Symmetry sectors of the t–J model on two triangles that share a side

The bonds ⟨ij⟩ are 1–2, 1–3, 2–3, 2–4, 3–4. N electrons, at most one to a site, hop with amplitude −t and interact by Σ J(Sᵢ·Sⱼ − nᵢnⱼ/4). Enclose the lowest eigenvalue E₀, and find its symmetry, for
  (a) N = 2; t = −1 on 2–3 and 2 elsewhere; J = 1 on 2–3 and 2 elsewhere
  (b) N = 2; t = 2 on 2–3 and 1 elsewhere; J = 2

Bounds are rounded outwards (lower ones down, upper ones up), and the distance from E₀ to the levels of any other sector is rounded down.

(a) Label an empty site 0, and order the creation operators by site, ↑ before ↓. A symmetry relabels them, and reordering gives a sign. Take Sᶻ = 0, which every multiplet has. Split the 12 states by their signs under the site swap (1 4)(2 3), the site swap (1 4) and ↑ ↔ ↓. In a sector, the amplitudes of a few configurations fix the rest, and each row below gives Hψ at one of them.

Sector (+ + +), on ↑↓00: one level, 1.

Sector (+ + −), on ↑↓00, ↑00↓, 0↑↓0: [[−1, −2, −2], [−8, 0, 0], [−8, 0, −1]]. Its characteristic polynomial is x³ + 2x² − 31x − 16. At x = −6.44 − u, it is −(u³ + 17.32u² + 67.6608u + 0.502…), which has no zero for u ≥ 0, and at x = −6.43 it has the other sign, about 0.17. So the lowest root lies between −6.44 and −6.43.

Sector (+ − +), on ↑↓00: one level, −1.

Sector (+ − −), on ↑↓00: one level, −3.

Sector (− + +), on ↑↓00, 0↑↓0: [[−1, 2], [8, 0]]. Its polynomial is x² + x − 16. The lowest root is −1/2 − √65/2 ≈ −4.5311.

Sector (− + −), on ↑↓00: one level, −3.

Sector (− − +), on ↑↓00, ↑00↓: [[1, −2], [−8, 0]]. Its polynomial is x² − x − 16. The lowest root is 1/2 − √65/2 ≈ −3.5311.

Sector (− − −), on ↑↓00: one level, −1.

So −6.44 ≤ E₀ ≤ −6.43, in sector (+ + −). Every level of the other sectors is at least 1.89 higher. Under ↑ ↔ ↓, total spin S has the sign (−1)^(N/2 − S), and only S = 0 and 1 occur. The spin is 0.

(b) Split the 12 states by their signs under the site swap (1 4)(2 3), the site swap (1 4) and ↑ ↔ ↓.

Sector (+ + +), on ↑↓00: one level, −2.

Sector (+ + −), on ↑↓00, ↑00↓, 0↑↓0: [[−4, −1, −1], [−4, 0, 0], [−4, 0, −2]]. Its polynomial is x³ + 6x² − 8. At x = −5.76 − u, it is −(u³ + 11.28u² + 30.4128u + 0.0373…), and at x = −5.75 it is about 0.27. So the lowest root lies between −5.76 and −5.75.

Sector (+ − +), on ↑↓00: one level, 2.

Sector (+ − −), on ↑↓00: one level, 0.

Sector (− + +), on ↑↓00, 0↑↓0: [[2, 1], [4, 0]]. Each diagonal entry, less the sizes of the rest of its row, gives the start of a Gershgorin disc: 1, −4. So no level is below −4.

Sector (− + −), on ↑↓00: one level, 0.

Sector (− − +), on ↑↓00, ↑00↓: [[−2, −1], [−4, 0]]. Gershgorin's discs start at −3, −4. So no level is below −4.

Sector (− − −), on ↑↓00: one level, −4.

So −5.76 ≤ E₀ ≤ −5.75, in sector (+ + −). Every level of the other sectors is at least 1.75 higher. The spin is 0.